Certified correlations of the spin-3/2 Heisenberg sawtooth chain with biquadratic exchange

Each cell n ∈ ℤ has spins aₙ and bₙ of length 3/2 (ħ = 1), and

H = Σₙ [aₙ·bₙ + bₙ·aₙ₊₁ + 0.75 aₙ·aₙ₊₁ − 0.1 [(aₙ·bₙ)² + (bₙ·aₙ₊₁)²] − 0.075 (aₙ·aₙ₊₁)²].

Bound the mean of O = (aₙ·bₙ)², averaged over n, in every ground state, and then other correlations.

Bounds are rounded outwards (lower ones down, upper ones up). Widths come from the printed bounds.

The spectrum of O runs from 0.5625 to 14.0625. A matrix-product state of bond dimension χ = 48 has energy at most U = −6.4798 per cell. A ground state of H is a trial state for H + tΣₙO, so if that operator's energy is at least L(t), then t⟨O⟩ ≥ L(t) − U.

For t = 0.25, that operator is the sum of the translates of

K = 0.75 a₁·b₁ + 0.25 a₂·b₂ + b₁·a₂ + 0.75 a₁·a₂ + 0.15 (a₂·b₂)² − 0.1 (b₁·a₂)² − 0.075 (a₁·a₂)².

The lowest sectors of K begin at −5.131 for total spin 1, −5.218 for 2 and −5.005 for 3. So ⟨O⟩ ≥ (−5.218 + 6.4798)/0.25 ≥ 5.047.

For t = −0.25, take

K = a₁·b₁ + b₁·a₂ + 0.75 a₁·a₂ − 0.35 (a₁·b₁)² − 0.1 (b₁·a₂)² − 0.075 (a₁·a₂)².

The lowest sectors of K begin at −8.029 for total spin ½, −9.742 for 3/2 and −4.937 for 5/2. So ⟨O⟩ ≤ (−9.742 + 6.4798)/(−0.25) ≤ 13.049.

Averaged over translations, any state's density matrix on the consecutive sites a₁, b₁, a₂, b₂, a₃, b₃ (written a₁…b₃) has equal marginals on its first and last four spins. Minimizing the energy over all such matrices, at round values of t picked with hindsight from the optimization below, gives:

t | L(t) | ⟨O⟩
−0.2 | −8.9434 | ≤ 12.318
−0.1 | −7.6556 | ≤ 11.758
−0.05 | −7.0775 | ≤ 11.954
0.05 | −6.1367 | ≥ 6.862
0.1 | −5.7769 | ≥ 7.029
0.2 | −5.2527 | ≥ 6.135

With t optimized for each side, and shown rounded, the interval closes as follows. Each row rests on separate certificates, which are not printed. Widths are fractions of the operator's spectral range.

best cluster tried of each length, by L(0) | L(0) | best t (lower, upper) | ⟨O⟩ | width | time
a₁b₁a₂ | −6.697 | 0.08886, −0.193 | 6.594 to 13.015 | 48% | 0.3 s
a₁…b₂ | −6.697 | 0.08923, −0.1956 | 6.600 to 13.015 | 48% | 0.1 s
a₁…a₃ | −6.574 | 0.07894, −0.0807 | 7.061 to 11.715 | 34% | 0.4 s
a₁…b₃ | −6.570 | 0.07834, −0.0803 | 7.093 to 11.714 | 34% | 2 s

Without any U, a₁…b₃ allows 0.5625 to 14.0625; with U = −4.691 (χ = 1), 0.992 to 14.0625; with U = −6.082 (χ = 2), 4.187 to 13.980; with U = −6.425 (χ = 4), 6.481 to 12.301; with U = −6.461 (χ = 8), 6.865 to 11.935.

The same method bounds other means. The last two columns, from the density matrix that gives L(0) and from the trial state, are uncertified.

operator | spectral range | proved on a₁…b₃ | width | at L(0) | trial state
aₙ·bₙ | 6 | −3.341 to −1.987 | 23% | −2.841 | −2.777
aₙ·aₙ₊₁ | 6 | 1.266 to 2.072 | 13% | 1.788 | 1.579
(aₙ·bₙ)² | 13.5 | 7.093 to 11.714 | 34% | 9.406 | 8.906
(bₙ·aₙ₊₁)² | 13.5 | 7.093 to 11.714 | 34% | 9.406 | 8.906
(aₙ·aₙ₊₁)² | 13.5 | 4.015 to 5.110 | 8.1% | 4.631 | 4.397
bₙ·bₙ₊₁ | 6 | 1.311 to 2.072 | 13% | 1.788 | 1.596
aₙ·bₙ₊₁ | 6 | −2.118 to −0.759 | 23% | −1.644 | −1.143
aₙ·aₙ₊₂ | 6 | 0.327 to 2.072 | 29% | 1.788 | 0.878
bₙ·bₙ₊₂ | 6 | 0.346 to 2.072 | 29% | 1.788 | 0.868

These averages over n have consequences. The term 0.75 aₙ·aₙ₊₁ has a positive mean energy, at least 0.949.